A sum of squares for the transverse-field Ising model on a graph of six sites and ten bonds

Each site has a spin ½ with Pauli matrices X, Y, Z, and a string is a product of these. Enclose the lowest eigenvalue E₀ of
  (a) H = −Z₁Z₂ − Z₁Z₃ − Z₁Z₄ − Z₂Z₄ − Z₂Z₅ − Z₂Z₆ − Z₃Z₄ − Z₃Z₅ − Z₃Z₆ − Z₄Z₆ − 2X₁ − 2X₂ − 2X₃ − 2X₄ − 2X₅ − 2X₆
  (b) H = −Z₁Z₂ − Z₁Z₃ − 4Z₁Z₄ − Z₂Z₄ − Z₂Z₅ − Z₂Z₆ − Z₃Z₄ − Z₃Z₅ − Z₃Z₆ − 4Z₄Z₆ − 2X₁ − X₂ − X₃ − 5X₄ − 2X₅ − 2X₆

Bounds are rounded outwards (lower ones down, upper ones up). Unless stated otherwise, percentages come from the rounded numbers as printed.

(a) Giving each term its own lowest eigenvalue, E₀ ≥ −22. The aim is to write the energy as a constant plus squares A†A, whose means cannot be negative. H is unchanged by the site permutations (1 6) and (2 3). Average the ground state over the group that these generate, and write ≃ between operators that then have equal means. Then H ≃ −4Z₁Z₂ − 2Z₁Z₄ − 2Z₂Z₄ − 2Z₂Z₅ − 4X₁ − 4X₂ − 2X₄ − 2X₅. In A†A, two strings with real coefficients leave a cross term only if they commute, and a relative factor i reverses that. Take
  A₁ = 6 − Z₂Z₅ − 3Z₃Z₅ − 5X₅
    A₁² = 71 − 12Z₂Z₅ − 36Z₃Z₅ − 60X₅ + 6Z₂Z₃ ≃ 71 − 48Z₂Z₅ − 60X₅ + 6Z₂Z₃
  A₂ = 3 + 6Z₁Z₄ − 9Z₂Z₄ − Z₃Z₄ − 2X₄ − 4iY₁Z₄ + 4iY₂Z₄
    A₂†A₂ = 163 + 36Z₁Z₄ − 54Z₂Z₄ − 6Z₃Z₄ − 12X₄ − 108Z₁Z₂ − 12Z₁Z₃ − 48X₁ + 18Z₂Z₃ − 72X₂ + 16Y₁Y₄ − 16Y₂Y₄ − 32Y₁Y₂ ≃ 163 + 36Z₁Z₄ − 60Z₂Z₄ − 12X₄ − 120Z₁Z₂ − 48X₁ + 18Z₂Z₃ − 72X₂ + 16Y₁Y₄ − 16Y₂Y₄ − 32Y₁Y₂
  A₃ = 6 + Z₃Z₅ − 6X₂ − 2iY₁Z₂ − 2iZ₂Y₄ − 2iY₂Z₅ − 2iZ₂Y₆ − 3Z₂Z₃
    A₃†A₃ = 98 + 12Z₃Z₅ − 72X₂ − 36Z₂Z₃ − 30Z₂Z₅ + 24Y₁Y₂ + 24Y₂Y₄ + 24Y₂Y₆ + 8Y₁Y₄ + 8Y₁Y₆ + 8Y₄Y₆ ≃ 98 − 18Z₂Z₅ − 72X₂ − 36Z₂Z₃ + 48Y₁Y₂ + 24Y₂Y₄ + 16Y₁Y₄ + 8Y₁Y₆
  A₄ = 8Z₄ − 9Z₆ − iY₁ − 4iY₄ + 6iY₆
    A₄†A₄ = 198 − 144Z₄Z₆ − 64X₄ − 108X₆ + 8Y₁Y₄ − 12Y₁Y₆ − 48Y₄Y₆ ≃ 198 − 144Z₁Z₄ − 64X₄ − 108X₁ − 40Y₁Y₄ − 12Y₁Y₆
Let W = 3A₁² + 3A₂†A₂ + 2A₃†A₃ + 2A₄†A₄, and compare it with the energy term by term:
operator | coefficient in W | in 90H
Z₁Z₂ | 3·(−120) = −360 | −360
Z₁Z₄ | 3·36 + 2·(−144) = −180 | −180
Z₂Z₄ | 3·(−60) = −180 | −180
Z₂Z₅ | 3·(−48) + 2·(−18) = −180 | −180
X₁ | 3·(−48) + 2·(−108) = −360 | −360
X₂ | 3·(−72) + 2·(−72) = −360 | −360
X₄ | 3·(−12) + 2·(−64) = −164 | −180
X₅ | 3·(−60) = −180 | −180
Z₂Z₃ | 3·6 + 3·18 + 2·(−36) = 0 | 0
Y₁Y₄ | 3·16 + 2·16 + 2·(−40) = 0 | 0
Y₂Y₄ | 3·(−16) + 2·24 = 0 | 0
Y₁Y₂ | 3·(−32) + 2·48 = 0 | 0
Y₁Y₆ | 2·8 + 2·(−12) = −8 | 0
1 | 3·71 + 3·163 + 2·98 + 2·198 = 1294 | 0
So 90H ≃ W − 1294 − 16X₄ + 8Y₁Y₆. As ⟨W⟩ ≥ 0 and no string's mean exceeds 1 in size, E₀ ≥ (−1294 − 16 − 8)/90 = −659/45 ≥ −14.6445.

For an upper bound, take these blocks side by side (unnormalized, with Z = 1 on ↑):
  |↑⟩ + 3|↓⟩ on site 1, with ⟨X₁⟩ = 3/5, ⟨Z₁⟩ = −4/5
  |↑↑⟩ + |↑↓⟩ + 2|↓↑⟩ + 4|↓↓⟩ on sites 2 and 5, with ⟨X₂⟩ = ⟨Z₂Z₅⟩ = 6/11, ⟨Z₂⟩ = −9/11, ⟨X₅⟩ = 9/11, ⟨Z₅⟩ = −6/11
  |↑↑⟩ + 2|↑↓⟩ + 2|↓↑⟩ + 7|↓↓⟩ on sites 3 and 4, with ⟨X₃⟩ = ⟨X₄⟩ = 16/29, ⟨Z₃⟩ = ⟨Z₄⟩ = −24/29, ⟨Z₃Z₄⟩ = 21/29
  |↑⟩ + 3|↓⟩ on site 6, with ⟨X₆⟩ = 3/5, ⟨Z₆⟩ = −4/5
A term's mean is the product of its parts' means in the blocks. This gives ⟨H⟩ = −(−4/5)·(−9/11) − (−4/5)·(−24/29) − (−4/5)·(−24/29) − (−9/11)·(−24/29) − 6/11 − (−9/11)·(−4/5) − 21/29 − (−24/29)·(−6/11) − (−24/29)·(−4/5) − (−24/29)·(−4/5) − 2·(3/5) − 2·(6/11) − 2·(16/29) − 2·(16/29) − 2·(9/11) − 2·(3/5) = −397/29 ≤ −13.6896.

Hence −14.6445 ≤ E₀ ≤ −13.6896, a gap of 7.0% of the trial energy's depth below the spectrum's mean (at 0). Numerically (uncertified) E₀ ≈ −14.1487, so the lower bound has 52% of the slack. Of the unrounded lower bound's slack in the ground state, in shares rounded to add up, the squares in turn hold 12%, 26%, 27%, 6%, and the leftover terms 29%.

(b) Term by term, E₀ ≥ −29. Average as before. Then H ≃ −4Z₁Z₂ − 8Z₁Z₄ − 2Z₂Z₄ − 2Z₂Z₅ − 4X₁ − 2X₂ − 5X₄ − 2X₅. Take
  A₁ = 3 − 6X₃ − 6iY₃Z₄ − iZ₃Y₅
    A₁†A₁ = 82 − 36X₃ − 72Z₃Z₄ + 12Y₃Y₅ ≃ 82 − 36X₂ − 72Z₂Z₄ + 12Y₂Y₅
  A₂ = 6 − 4Z₃Z₅ − 4X₅ + iY₃Z₅
    A₂†A₂ = 69 − 48Z₃Z₅ − 48X₅ − 8X₃ − 8Y₃Y₅ ≃ 69 − 48Z₂Z₅ − 48X₅ − 8X₂ − 8Y₂Y₅
  A₃ = 8Z₁Z₄ − 6Z₃Z₄ − 2Z₄Z₆ − X₄ − 4iY₁Z₄ − iY₂Z₄ + iY₃Z₄
    A₃†A₃ = 123 − 96Z₁Z₃ − 32Z₁Z₆ − 64X₁ + 24Z₃Z₆ − 12X₃ + 8Y₁Y₄ + 2Y₂Y₄ − 2Y₃Y₄ + 8Y₁Y₂ − 8Y₁Y₃ − 2Y₂Y₃ ≃ 123 − 72Z₁Z₂ − 32Z₁Z₆ − 64X₁ − 12X₂ + 8Y₁Y₄ − 2Y₂Y₃
  A₄ = 4Z₁ − 9Z₄ + 4Z₆ − iY₁ + 5iY₄
    A₄†A₄ = 139 − 72Z₁Z₄ + 32Z₁Z₆ − 8X₁ − 72Z₄Z₆ − 90X₄ − 10Y₁Y₄ ≃ 139 − 144Z₁Z₄ + 32Z₁Z₆ − 8X₁ − 90X₄ − 10Y₁Y₄
Let W = 2A₁†A₁ + 3A₂†A₂ + 4A₃†A₃ + 4A₄†A₄:
operator | in W | in 72H
Z₁Z₂ | 4·(−72) = −288 | −288
Z₁Z₄ | 4·(−144) = −576 | −576
Z₂Z₄ | 2·(−72) = −144 | −144
Z₂Z₅ | 3·(−48) = −144 | −144
X₁ | 4·(−64) + 4·(−8) = −288 | −288
X₂ | 2·(−36) + 3·(−8) + 4·(−12) = −144 | −144
X₄ | 4·(−90) = −360 | −360
X₅ | 3·(−48) = −144 | −144
Y₂Y₅ | 2·12 + 3·(−8) = 0 | 0
Z₁Z₆ | 4·(−32) + 4·32 = 0 | 0
Y₁Y₄ | 4·8 + 4·(−10) = −8 | 0
Y₂Y₃ | 4·(−2) = −8 | 0
1 | 2·82 + 3·69 + 4·123 + 4·139 = 1419 | 0
So 72H ≃ W − 1419 + 8Y₁Y₄ + 8Y₂Y₃. Thus E₀ ≥ (−1419 − 8 − 8)/72 = −1435/72 ≥ −19.9306.

For an upper bound, take these blocks side by side:
  |↑⟩ + 5|↓⟩ on site 1, with ⟨X₁⟩ = 5/13, ⟨Z₁⟩ = −12/13
  |↑⟩ + 6|↓⟩ on site 2, with ⟨X₂⟩ = 12/37, ⟨Z₂⟩ = −35/37
  |↑⟩ + 6|↓⟩ on site 3, with ⟨X₃⟩ = 12/37, ⟨Z₃⟩ = −35/37
  |↑⟩ + 4|↓⟩ on site 4, with ⟨X₄⟩ = 8/17, ⟨Z₄⟩ = −15/17
  |↑⟩ + 2|↓⟩ on site 5, with ⟨X₅⟩ = 4/5, ⟨Z₅⟩ = −3/5
  |↑⟩ + 5|↓⟩ on site 6, with ⟨X₆⟩ = 5/13, ⟨Z₆⟩ = −12/13
This gives ⟨H⟩ = −(−12/13)·(−35/37) − (−12/13)·(−35/37) − 4·(−12/13)·(−15/17) − (−35/37)·(−15/17) − (−35/37)·(−3/5) − (−35/37)·(−12/13) − (−35/37)·(−15/17) − (−35/37)·(−3/5) − (−35/37)·(−12/13) − 4·(−15/17)·(−12/13) − 2·(5/13) − 12/37 − 12/37 − 5·(8/17) − 2·(4/5) − 2·(5/13) ≤ −18.9530.

Hence −19.9306 ≤ E₀ ≤ −18.9530, a gap of 5.2% of the trial energy's depth below the spectrum's mean (at 0). Numerically E₀ ≈ −19.1145, so the lower bound has 83% of the slack. The squares hold 34%, 2%, 24%, 15%, and the leftover terms 25%.